A wire network of six cells at flux 1/6 per square

· 1 2 2
1 1 3 ·
4 1 3 ·
4 5 6 ·

Equal digits mark the unit squares of one cell, and thin wires follow the cells' outlines. With f = 1/6 flux quanta per square, bound the lowest eigenvalue λ of (−i d/ds − a)², where a is the vector potential along a wire and junctions are Kirchhoff. In a superconductor, λ sets the Little–Parks shift of Tc.

Bounds are rounded outwards (lower ones down, upper ones up). Percentages come from the printed bounds.

From the picture's lower left corner, the junctions are at A(2, 4), B(2, 3), C(3, 3), D(0, 2), E(1, 1), F(2, 1), G(3, 1), H(1, 0), I(2, 0). A ring of length P whose flux is δ from an integer costs at least (2πδ/P)². Share out each wire's kinetic energy among rings:

cells enclosed | wires | P | flux | level | share | share×level ≥
1 | AB AD BF DE EF | 10 | 2/3 | π²/225 | 1/4 | 0.0109
2 | AB AC BC | 6 | 1/3 | π²/81 | 1/4 | 0.0304
4 | DE DH EH | 6 | 1/3 | π²/81 | 1/4 | 0.0304
3, 6 | BC BF CG FI GI | 8 | 1/2 | π²/64 | 1/4 | 0.0385
5, 6 | EF EH FG GI HI | 6 | 1/3 | π²/81 | 1/4 | 0.0304
1, 2, 3, 6 | AC AD CG DE EF FI GI | 16 | 3/2 | π²/256 | 1/4 | 0.0096
1, 2, 4, 5 | AC AD BC BF DH FI HI | 16 | 3/2 | π²/256 | 1/4 | 0.0096
1, 3, 4, 5 | AB AD BC CG DH FG FI HI | 14 | 3/2 | π²/196 | 1/4 | 0.0125

No wire's shares may exceed 1 in all, and each wire collects share×level from every ring through it. The phase θ is for later.

wire | cells beside it | ℓ | θ = 2πf∫x dy | share used | cost per probability
AB | 1, 2 | 1 | −2π/3 | 3/4 | 0.0109 + 0.0304 + 0.0125 = 0.0538
AC | 2 | 4 | −4π/3 | 3/4 | 0.0304 + 0.0096 + 0.0096 = 0.0496
AD | 1 | 4 | −π/3 | 1 | 0.0109 + 0.0096 + 0.0096 + 0.0125 = 0.0426
BC | 2, 3 | 1 | 0 | 1 | 0.0304 + 0.0385 + 0.0096 + 0.0125 = 0.0910
BF | 1, 3 | 2 | −4π/3 | 3/4 | 0.0109 + 0.0385 + 0.0096 = 0.0590
CG | 3 | 2 | −2π | 3/4 | 0.0385 + 0.0096 + 0.0125 = 0.0606
DE | 1, 4 | 2 | −π/3 | 3/4 | 0.0109 + 0.0304 + 0.0096 = 0.0509
DH | 4 | 3 | 0 | 3/4 | 0.0304 + 0.0096 + 0.0125 = 0.0525
EF | 1, 5 | 1 | 0 | 3/4 | 0.0109 + 0.0304 + 0.0096 = 0.0509
EH | 4, 5 | 1 | −π/3 | 1/2 | 0.0304 + 0.0304 = 0.0608
FG | 3, 6 | 1 | 0 | 1/2 | 0.0304 + 0.0125 = 0.0429
FI | 5, 6 | 1 | −2π/3 | 1 | 0.0385 + 0.0096 + 0.0096 + 0.0125 = 0.0702
GI | 6 | 2 | −π | 3/4 | 0.0385 + 0.0304 + 0.0096 = 0.0785
HI | 5 | 1 | 0 | 3/4 | 0.0304 + 0.0096 + 0.0125 = 0.0525

The cheapest wire bounds the whole, so λ ≥ 0.0426, set by AD. From above, London's trial state has constant modulus. If its phase winds (1, 0, 0, 0, 0, 0) times around the cells, its loop currents 2πj obey Kirchhoff's equations, with lengths as resistances and winding − flux as the source:

10j₁ − j₂ − 2j₃ − 2j₄ − j₅ = 1 − 2/3
−j₁ + 6j₂ − j₃ = −1/3
−2j₁ − j₂ + 6j₃ − j₆ = −1/3
−2j₁ + 6j₄ − j₅ = −1/3
−j₁ − j₄ + 4j₅ − j₆ = −1/6
−j₃ − j₅ + 4j₆ = −1/6

Thus j ≈ (−0.0147, −0.0724, −0.0866, −0.0746, −0.0851, −0.0846), and Σj×(right side) ≈ 0.1013. Times 4π², over the total length 26, this gives λ ≤ 0.1539. The windings (1, 0, 1, 0, 0, 0) give the next-lowest value, 0.1959.

Solving on each wire gives an exact count. The levels below k² number Σ⌊kℓ/π⌋ plus the negative pivots of the Hermitian matrix with diagonal Σ cot kℓ and off-diagonals −Σexp(iθ)/sin kℓ.

Here every kℓ is below π, so only the pivots count.

k | pivots, A to I | count
0.3524 | 3.04, 3.86, 2.03, 1.11, 4.46, 6.02, 2.58, 2.05, 0.016 | 0
0.3525 | 3.04, 3.85, 2.03, 1.11, 4.46, 6.01, 2.57, 2.03, −0.0042 | 1

The count gives 0.124185 ≤ λ ≤ 0.124257. The rings reach 34% of that upper bound, and London's exceeds it by 24%.

The three methods at this and other fields:

flux f | rings' bound, best shares | λ | London's bound | windings
1/12 | 0.0337 | 0.0688 to 0.0689 | 0.0763 | (1, 0, 0, 0, 0, 0)
1/6 | 0.0455 | 0.124185 to 0.124257 | 0.154 | (1, 0, 0, 0, 0, 0)
1/4 | 0.0625 | 0.147 to 0.148 | 0.208 | (1, 0, 1, 1, 0, 0)
1/3 | 0.0367 | 0.124 to 0.125 | 0.182 | (1, 1, 1, 1, 0, 0)
5/12 | 0.0406 | 0.0898 to 0.0899 | 0.197 | (2, 1, 1, 1, 0, 0)
1/2 | 0.0285 | 0.0548 to 0.0549 | 0.160 | (2, 1, 1, 1, 0, 1)